Quenched free energy of a disordered hard-core gas on a chain

No two neighbouring sites of an infinite chain may both be occupied. A step adds a site, with weight u if occupied or v if empty. Steps are independently of type A with v = 3 or B with v = 6, with probabilities 3/4 and 1/4, and u = 1 throughout. Bound γ = lim ⟨ln Z⟩/N = −βf per step.

Bounds are rounded outwards (lower ones down, upper ones up), and the gaps between them come from the printed numbers.

The state is the last site, empty or occupied. From the old state (row) to the new (column), the transfer matrices are A = [3 1; 3 0] and B = [6 1; 6 0].

By Jensen, averaging Z itself bounds γ from above: (3/4)A + (1/4)B = [15 4; 15 0]/4 has the characteristic polynomial 4λ² − 15λ − 15 and top eigenvalue (15 + √465)/8 ≈ 4.5705, so γ ≤ 1.5197. Multiplying each type's matrix by some c > 0 only adds ⟨ln c⟩ to γ, but can improve this annealed bound (Morita). Annealing shifts the types' frequencies to 0.623 and 0.377, and c = (7, 4) counters that. It gives [87 25; 87 0]/4, with eigenvalue (87 + √16269)/8 ≈ 26.8187, and subtracting (3/4) ln 7 + (1/4) ln 4 leaves γ ≤ 1.4831. Such weights on runs of 2, 3 and 4 steps give 1.4829472, 1.4829472 and 1.4829472. From below, ln Z is convex in the entries' logarithms, so each entry may be replaced by its geometric mean: [3.5676 1; 3.5676 0] has eigenvalue 4.3818, and γ ≥ 1.4774.

End the product of matrices with the column e = (4, 3), which doesn't change γ. A step M after the k steps W multiplies Z by a weighted mean of the ratios of WMe's components to We's, whatever came earlier. So the mean logarithms of the least and greatest ratio bound γ.
k = 0: Ae = (15, 12): 15/4 to 4; Be = (27, 24): 27/4 to 8. So (3/4) ln(15/4) + (1/4) ln(27/4) ≤ γ ≤ (3/4) ln 4 + (1/4) ln 8, or 1.468 ≤ γ ≤ 1.560.
k = 1: AAe = (57, 45): 15/4 to 19/5; ABe = (105, 81): 27/4 to 7; BAe = (102, 90): 15/4 to 34/9; BBe = (186, 162): 27/4 to 62/9. So (3/4) ln(15/4) + (1/4) ln(27/4) ≤ γ ≤ (9/16) ln(19/5) + (3/16) ln 7 + (3/16) ln(34/9) + (1/16) ln(62/9), or 1.468 ≤ γ ≤ 1.486.
k = 2: AAAe = (216, 171): 72/19 to 19/5; AABe = (396, 315): 132/19 to 7; ABAe = (396, 306): 132/35 to 34/9; ABBe = (720, 558): 48/7 to 62/9; BAAe = (387, 342): 129/34 to 19/5; BABe = (711, 630): 237/34 to 7; BBAe = (702, 612): 117/31 to 34/9; BBBe = (1278, 1116): 213/31 to 62/9. So 1.4824 ≤ γ ≤ 1.4857.
k = 3: AAAAe = (819, 648): 72/19 to 91/24; AAABe = (1503, 1188): 132/19 to 167/24; AABAe = (1494, 1188): 132/35 to 83/22; AABBe = (2718, 2160): 48/7 to 151/22; ABAAe = (1503, 1161): 129/34 to 167/44; ABABe = (2763, 2133): 237/34 to 307/44; ABBAe = (2718, 2106): 117/31 to 151/40; ABBBe = (4950, 3834): 213/31 to 55/8; BAAAe = (1467, 1296): 72/19 to 163/43; BAABe = (2691, 2376): 132/19 to 299/43; BABAe = (2682, 2376): 132/35 to 298/79; BABBe = (4878, 4320): 48/7 to 542/79; BBAAe = (2664, 2322): 129/34 to 148/39; BBABe = (4896, 4266): 237/34 to 272/39; BBBAe = (4824, 4212): 117/31 to 268/71; BBBBe = (8784, 7668): 213/31 to 488/71. So 1.48244 ≤ γ ≤ 1.48305.

Gaps are relative to the plain annealed bound's excess over the last row's midpoint, 0.0368.
k | sequences | γ ≥ | γ ≤ | gap | time
3 | 16 | 1.48244 | 1.48305 | 1.7% | <0.01 s
4 | 32 | 1.48292 | 1.48305 | 0.35% | <0.01 s
5 | 64 | 1.482929 | 1.482951 | 0.060% | <0.01 s
6 | 128 | 1.4829464 | 1.4829505 | 0.011% | <0.01 s
7 | 256 | 1.48294649 | 1.48294724 | 0.0020% | <0.01 s

The periodic chain AABA = [306 90; 243 72] grows at 1.4834 per step, above γ. Long pure stretches, with eigenvalues (3 + √21)/2 and 3 + √15, give 1.4814, below γ.